Anisotropic chiral Rabi model with a Stark term and a Kerr term: second level of a sector

A doublet (σz = ±1, σ₊ = σ₋† = |↑⟩⟨↓|) couples to untruncated oscillators a and b. In units of a's quantum,
H = a†a + b†b + 1.5σz + 0.1σz a†a + 0.5a†²a² + (aσ₊ + a†σ₋) + 1.5(b†σ₊ + bσ₋).
Enclose the second-lowest eigenvalue E among the states that H connects to |0,0,↑⟩ (no quanta in a, none in b).

Bounds, which may include a small safety margin, are rounded outwards (lower ones down, upper ones up). Gaps come from the printed numbers.

bσ₋ annihilates |0,0,↑⟩, and a†σ₋ and b†σ₊ alternately generate |0,0,↑⟩, |1,0,↓⟩, |1,1,↑⟩, |2,1,↓⟩, |2,2,↑⟩, …. In this chain d(n) = ⟨n|H|n⟩ and β(n) = ⟨n−1|H|n⟩², counting sites from 0.
|j,j,↑⟩: d(2j) = j + j + 1.5 + 0.1j + 0.5j(j−1) = 0.5j² + 1.6j + 1.5, β(2j) = 2.25j.
|j+1,j,↓⟩: d(2j+1) = (j+1) + j − 1.5 − 0.1(j+1) + 0.5j(j+1) = 0.5j² + 2.4j − 0.6, β(2j+1) = j+1.
Thus d = 1.5, −0.6, 3.6, 2.3, 6.7, 6.2, 10.8, 11.1, … and β = 0, 1, 2.25, 2, 4.5, 3, 6.75, 4, ….

For any weight q > 0, a link can lower the energy by at most qψ(n)² + (β/q)ψ(n−1)², by a completed square. So H ≥ diag R, with R(n) = d(n) − q(n) − β(n+1)/q(n+1) and q(0) = 0. For the tail, q(2j) = 2.5j and q(2j+1) = 1.25(j+1) give
R(2j) = 0.5j² + 1.6j + 1.5 − 2.5j − 0.8 = 0.5j² − 0.9j + 0.7,
R(2j+1) = 0.5j² + 2.4j − 0.6 − 1.25(j+1) − 0.9 = 0.5j² + 1.15j − 2.75.
Beyond site 7, R(n) ≥ R(8) = 5.1 ≥ x = 0.859, so there the pivots of H − x, eliminated inwards by p(n) = d(n) − x − β(n+1)/p(n+1), are at least q(n). From q(8) = 10, rounding down:
p(7): 10.241 − 9/10 → 9.341
p(6): 9.941 − 4/9.341 → 9.512
p(5): 5.341 − 6.75/9.512 → 4.631
p(4): 5.841 − 3/4.631 → 5.193
p(3): 1.441 − 4.5/5.193 → 0.574
p(2): 2.741 − 2/0.574 → −0.744
p(1): −1.459 + 2.25/0.744 → 1.565
p(0): 0.641 − 1/1.565 → 0.002
With one negative pivot, Sylvester's law of inertia allows at most one level below x, so E ≥ 0.859.

Cutting the chain after site 7 can only raise each level (Ritz). At x = 0.861, rounding up:
p(7): 10.239 → 10.239
p(6): 9.939 − 4/10.239 → 9.549
p(5): 5.339 − 6.75/9.549 → 4.633
p(4): 5.839 − 3/4.633 → 5.192
p(3): 1.439 − 4.5/5.192 → 0.573
p(2): 2.739 − 2/0.573 → −0.751
p(1): −1.461 + 2.25/0.751 → 1.536
p(0): 0.639 − 1/1.536 → −0.012
Two are negative, so E < 0.861.

Likewise, with more digits and enough sites to converge, for levels 1 to 3:
level | uncoupled | lower | upper
1 | −0.6 | −1.4486 | −1.4485
2 | 1.5 | 0.8595 | 0.8596
3 | 2.3 | 1.8430 | 1.8431
Levels 2 and 3 stay at least 0.983 apart.

Levels 1 to 3 have the mean spacing D ≈ 1.65. Each row is a separate certificate, whose pivots keep more digits than the worked ones.
last site kept | lower (pivots) | upper (chain cut there) | gap/D | time
1 | −1.10 (tail) | 1.91 | 1.8 | 3 ms
2 | −1.10 (tail) | 1.78 | 1.7 | 3 ms
4 | 0.841 | 0.926 | 0.052 | 3 ms
5 | 0.856 | 0.870 | 0.0085 | 4 ms
7 | 0.859542 | 0.859586 | 2.7e-5 | 4 ms
9 | 0.859556906 | 0.859556945 | 2.4e-8 | 4 ms
(tail): set by the least R further out.

The uncertified eigenvector's largest weights are 67% on |2,1,↓⟩, 11% on |2,2,↑⟩ and 11% on |1,1,↑⟩, with ⟨a†a⟩ ≈ 1.75, ⟨b†b⟩ ≈ 1.04 and ⟨σz⟩ ≈ −0.422.